Weighted cluster bounds for the periodic Anderson model on the diamond lattice at n = 2

Spin-½ electrons move on an infinite three-dimensional lattice with sites A and B in each cell. Each site i also has a second orbital, labelled i′. Each cell's bonds, with the far end's cell offset in brackets, are A–B, B–A(1,0,0), B–A(0,1,0), B–A(0,0,1). Each site has four bonds.

  H = −Σ_bonds t T_ij + Σ_sites [U₂ d_i′ + ε′ n_i′ − v T_ii′],

with T_ij = Σ_σ (c†_iσ c_jσ + h.c.), n_i = n_i↑ + n_i↓ and d_i = n_i↑ n_i↓. Here t = 1, U₂ = 2, ε′ = −0.5 and v = 1. There are n = 2 electrons per site, or 4 per cell, and e is the ground-state energy per site. How well do clusters of 2 to 4 sites, and stars, bound e from below?

Bounds are rounded outwards (lower ones down, upper ones up), and levels are rounded down unless marked “about”; a tiny safety margin can shift even round values. Unless stated otherwise, gaps and percentages come from the printed numbers.

Single bonds. Sharing each site's terms equally among its bonds writes H as a sum of two-site operators h.
  4 per cell: h = −T_12 − 0.25(T_11′ + T_22′) + 0.5(d_1′ + d_2′) − 0.125(n_1′ + n_2′). With N = 0 to 8 electrons the lowest levels are 0, −0.5625 − 0.0625√65 ≥ −1.0664, −2.1320, −2.2994, −2.3757, −2.0757, −1.6732, −0.1875 − 0.0625√41 ≥ −0.5877 and 0.5.
A bond holds N = 4 on average, and that level lies on the levels' lower convex hull, so e ≥ 2 × [−2.3757] = −4.7514.

Stars. Give each site its own terms, with μ = 0.2, and half of each of its bonds. Its neighbours then enter through a single orbital 2, with hopping ½√(Σt²).
  Σt² = 4 × 1², so h = −T_12 − T_11′ + 2 d_1′ − 0.7 n_1′ − 0.2 n_1, with lowest levels 0, −1.7384, −3.3000, −3.4574, −3.1655, −1.7236 and 0.2 for N = 0 to 6.
So e ≥ [2 × (−3.4574) + 0.2 × 4]/2 = −3.0574.

Upper bounds come from trial states. Uncorrelated sites, filled at random so as to minimize just the on-site terms, have energy about −2.0985. A Hartree–Fock state (local spins up to 0.31 per orbital, hardly any net spin) gives e ≤ −2.8319. Separate rods holding 5/8 of the bonds, in matrix-product states of bond dimension 50, give e ≤ −2.6193. A gap is the distance from a lower bound to −2.8319, relative to the energy −2.0985 + 2.8319 = 0.7334 gained over the uncorrelated sites.

Anderson's clusters. Averaging a ground state over the lattice's symmetries keeps its energy and gives equivalent terms equal means. All sites are equivalent. So if a cluster operator h has the same total coefficient, for each type of term, as one cell of H − μ Σ (n_i + n_i′), then 2e − 4μ = ⟨h⟩, which is at least the lowest level λ of h over all sectors of particle number and Sᶻ. Each bound has its own best μ, and a cluster's means refer to a mixture of the lowest states of h with the right density. The table gives the lower bound on e when each total is shared equally, and when the shares are optimized. Sites are named by position, so B100 is site B of cell (1,0,0).
row | sites | shape | bonds | largest sector | equal weights | optimized | gap | seconds
(a) | A000 B000 A001 | path | 2 | 400 | −3.9834 | −3.7668 | 127% | 0.4
(b) | A000 B000 A001 A010 | star | 3 | 4900 | −3.6785 | −3.3144 | 66% | 27
No row reaches the star bound.

Number the sites as listed, from 1. Row (a) has bonds 12 23. In its certificate, at μ = 0.13, h is the sum over rows of the coefficient times the average of the operators.
operators | equal share | mean at equal shares (uncertified) | optimized coefficient, rounded
T_ii′, total −2:
  T_11′, T_33′ | 2/3 | 1.24 | −0.05
  T_22′ | 1/3 | 0.59 | −1.95
d_i′, total 4:
  d_1′, d_3′ | 2/3 | 0.10 | 0.19
  d_2′ | 1/3 | 0.04 | 3.81
n_i′, total −1.26:
  n_1′, n_3′ | 2/3 | 0.92 | −0.08
  n_2′ | 1/3 | 0.98 | −1.18
n_i, total −0.26:
  n_1, n_3 | 2/3 | 1.09 | −0.01
  n_2 | 1/3 | 1.01 | −0.25
The terms that leave no choice add −4(T_12 + T_23)/2.
With 0, 1, 2, … electrons the lowest levels are about 0.00, −3.80, −7.46, −7.94, −7.99, −8.039, −8.054, −8.041, −7.98, −7.92, −6.82, −3.20, 0.96. The proved minimum gives e ≥ [−8.0536 + 0.13 × 4]/2 = −3.7668. Equal weights let ⟨T_11′⟩ exceed ⟨T_22′⟩ by 0.65, and the optimum brings both to about 0.87.

Reweighting (a) gains 0.2166, or 19% of its gap at equal weights. By the unrounded bounds of separate runs, reweighting only T_ii′ gives 84% of that gain, only d_i′ gives 2% and only n_i′ with n_i gives 2%. Reweighting all but T_ii′ gives 14%, all but d_i′ gives 86% and all but n_i′ with n_i gives 91%.

The gap 0.9349 of (a) splits among the terms of H by the difference of their uncertified means:
term | coefficient per site | mean in the bound | in the best trial state | part of the gap
T_ii′ | −1 | 0.8733 | 1.2026 | −0.329
T_ij | −2 | 1.2647 | 0.7013 | 1.127
d_i′ | 2 | 0.0565 | 0.1185 | 0.124
n_i′ | −0.5 | 0.9540 | 0.9274 | 0.013

Result: −3.0574 ≤ e ≤ −2.8319, a gap of 31%. The lower bound comes from the stars, as worked above.